The order of the low levels of BeHe₂⁶⁺ (isosceles triangle with apex angle 120°, R = 1 bohr)

Two electrons move in the continuum around fixed nuclei: He(1) and He(2) are each a distance R from Be, at an angle of 120°, where R = 1. In atomic units Ĥ = h₁ + h₂ + 1/r₁₂, with h = −∇²/2 − 2/r_He(1) − 4/r_Be − 2/r_He(2). Energies omit the nuclear repulsion, 2·8/1 + 4/1.732 ≈ 18.309. The point group is C2v, with He(1) at (0, 0.87, −0.25), Be at (0, 0, 0.25) and He(2) at (0, −0.87, −0.25). Levels are numbered 1¹A₁, 2¹A₁, … in each sector. How much of their order can be proved?

Bounds are rounded outwards (lower ones down, upper ones up). Gaps come from the printed numbers.

The states of h below −1.48 are counted by the eigenvalues above 1 of its Birman–Schwinger kernel. Expanding that in 1950 Sturmians, with a bound on the rest, shows that eigenvalue number 31 is at most 0.974, so there are only 30: 13×a₁ + 7×b₂ + 7×b₁ + 3×a₂. Gaussian orbitals |i⟩ approximate those, and 2×b₂ + 5×a₁ + a₂ + 2×b₁ more allow for correlation. Bounds on their residuals prove h ≥ Σ eᵢ|i⟩⟨i| − 1.48(1 − P), where P projects on all 40. These are the main ones used below, with their radius about the centre of charge, their mean inverse distance from each kind of centre (which shows where they sit) and their e:

orbital | √⟨r²⟩ | ⟨1/r_He(1)⟩ | ⟨1/r_Be⟩ | e
1a₁ | 0.489 | 1.03 | 3.96 | −12.053
1b₂ | 0.991 | 1.51 | 1.16 | −6.841
2a₁ | 1.00 | 1.41 | 1.39 | −6.509
1b₁ | 1.05 | 0.85 | 1.23 | −5.163
3a₁ | 1.2 | 0.83 | 1.21 | −4.791
4a₁ | 1.4 | 0.88 | 0.85 | −3.776
2b₂ | 1.4 | 0.88 | 0.94 | −3.675
1a₂ | 1.6 | 0.76 | 0.75 | −3.340
5a₁ | 1.7 | 0.68 | 0.80 | −3.132
3b₂ | 2.0 | 0.67 | 0.67 | −3.075
2b₁ | 1.7 | 0.64 | 0.74 | −3.059

Without repulsion a configuration has its bare energy, the sum of its e. A state with an electron outside P is only known to lie above −12.053 − 1.48 = −13.533, a ceiling on every bound from these orbitals. Bazley's projection restores part of the repulsion: by Cauchy–Schwarz, 1/r₁₂ is at least the operator that is (Q r₁₂ Q)⁻¹ on a set Q of configurations and 0 elsewhere, so that replacement lowers every level. Here Q holds all 1600 products, and the true Ĥ in the same space gives upper bounds (29 s). Each gap is relative to the level's distance below the one-electron ion at −12.048.

level | leading configuration (uncertified) | its bare energy | lower | upper | gap
1¹A₁ | (1a₁)² 98% | −12.053 − 12.053 = −24.106 | −21.987 | −21.777 | 2.2%
1³B₂ | 1a₁ 1b₂ over 99% | −12.053 − 6.841 = −18.894 | −17.901 | −17.871 | 0.52%
1¹B₂ | 1a₁ 1b₂ 98% | −12.053 − 6.841 = −18.894 | −17.771 | −17.706 | 1.1%
1³A₁ | 1a₁ 2a₁ 99% | −12.053 − 6.509 = −18.562 | −17.584 | −17.562 | 0.40%
2¹A₁ | 1a₁ 2a₁ 96% | −12.053 − 6.509 = −18.562 | −17.359 | −17.265 | 1.8%
1³B₁ | 1a₁ 1b₁ 98% | −12.053 − 5.163 = −17.216 | −16.203 | −16.179 | 0.58%
1¹B₁ | 1a₁ 1b₁ 96% | −12.053 − 5.163 = −17.216 | −16.079 | −16.027 | 1.3%
2³A₁ | 1a₁ 3a₁ 98% | −12.053 − 4.791 = −16.844 | −15.901 | −15.876 | 0.65%
3¹A₁ | 1a₁ 3a₁ 95% | −12.053 − 4.791 = −16.844 | −15.785 | −15.725 | 1.6%
3³A₁ | 1a₁ 4a₁ 97% | −12.053 − 3.776 = −15.829 | −15.078 | −15.055 | 0.76%
4¹A₁ | 1a₁ 4a₁ 95% | −12.053 − 3.776 = −15.829 | −15.061 | −15.029 | 1.1%
2³B₂ | 1a₁ 2b₂ 97% | −12.053 − 3.675 = −15.728 | −14.925 | −14.891 | 1.2%
2¹B₂ | 1a₁ 2b₂ 93% | −12.053 − 3.675 = −15.728 | −14.890 | −14.841 | 1.8%
1³A₂ | 1a₁ 1a₂ 98% | −12.053 − 3.340 = −15.393 | −14.697 | −14.671 | 0.99%
1¹A₂ | 1a₁ 1a₂ 97% | −12.053 − 3.340 = −15.393 | −14.690 | −14.663 | 1.0%
3³B₂ | 1a₁ 3b₂ 97% | −12.053 − 3.075 = −15.128 | −14.553 | −14.520 | 1.3%
4³A₁ | 1a₁ 5a₁ 87% | −12.053 − 3.132 = −15.185 | −14.537 | −14.512 | 1.0%
3¹B₂ | 1a₁ 3b₂ 92% | −12.053 − 3.075 = −15.128 | −14.528 | −14.473 | 2.3%
5¹A₁ | 1a₁ 5a₁ 92% | −12.053 − 3.132 = −15.185 | −14.489 | −14.440 | 2.0%
2³B₁ | 1a₁ 2b₁ 96% | −12.053 − 3.059 = −15.112 | −14.448 | −14.421 | 1.1%
2¹B₁ | 1a₁ 2b₁ 95% | −12.053 − 3.059 = −15.112 | −14.434 | −14.401 | 1.4%

The same calculation puts every other level at −14.399 or above, so exactly 11·1 + 10·3 = 41 states lie lower, counting each level's spin and spatial degeneracy. The proved order is 1¹A₁ < 1³B₂ < 1¹B₂ < 1³A₁ < 2¹A₁ < 1³B₁ < 1¹B₁ < 2³A₁ < 3¹A₁ < {3³A₁, 4¹A₁} < 2³B₂ < 2¹B₂ < {1³A₂, 1¹A₂} < {3³B₂, 4³A₁, 3¹B₂, 5¹A₁, 2³B₁, 2¹B₁}, with chains of overlapping enclosures in braces. Within braces, 3³B₂ and 4³A₁ lie below 5¹A₁ and 2³B₁; 3¹B₂ lies below 2³B₁ and 2¹B₁; 5¹A₁ lies below 2¹B₁. Repulsion puts 3³B₂ below 5¹A₁, although 1a₁ 3b₂ starts 0.057 above 1a₁ 5a₁.

Separate Temple–Lehmann bounds with correlated Gaussians narrow 1¹A₁ to [−21.7890752, −21.7890612], 1³B₂ to [−17.8738436, −17.8737688], 1¹B₂ to [−17.7133900, −17.7133309] and 2¹A₁ to [−17.27521, −17.27437].

Where one configuration makes up at least half of both a triplet and a singlet of the same symmetry, the best of these enclosures test Hund's rule. The means are those of the pure configuration in each spin:

configuration | levels | ⟨r₁₂⟩ | ⟨1/r₁₂⟩ | singlet − triplet | lower level
1a₁ 1b₂ | 1³B₂, 1¹B₂ | 1.10, 1.00 | 1.04, 1.25 | [0.1603788, 0.1605127] | triplet
1a₁ 2a₁ | 1³A₁, 2¹A₁ | 1.12, 1.04 | 1.02, 1.33 | [0.28679, 0.30963] | triplet
1a₁ 1b₁ | 1³B₁, 1¹B₁ | 1.10, 1.01 | 1.07, 1.29 | [0.100, 0.176] | triplet
1a₁ 3a₁ | 2³A₁, 3¹A₁ | 1.18, 1.12 | 0.999, 1.21 | [0.091, 0.176] | triplet
1a₁ 4a₁ | 3³A₁, 4¹A₁ | 1.44, 1.44 | 0.800, 0.848 | [−0.006, 0.049] | undecided
1a₁ 2b₂ | 2³B₂, 2¹B₂ | 1.38, 1.35 | 0.871, 0.956 | [0.001, 0.084] | triplet
1a₁ 1a₂ | 1³A₂, 1¹A₂ | 1.55, 1.54 | 0.746, 0.762 | [−0.019, 0.034] | undecided
1a₁ 3b₂ | 3³B₂, 3¹B₂ | 1.94, 1.93 | 0.627, 0.684 | [−0.008, 0.080] | undecided
1a₁ 5a₁ | 4³A₁, 5¹A₁ | 1.74, 1.73 | 0.709, 0.785 | [0.023, 0.097] | triplet
1a₁ 2b₁ | 2³B₁, 2¹B₁ | 1.65, 1.65 | 0.717, 0.748 | [−0.013, 0.047] | undecided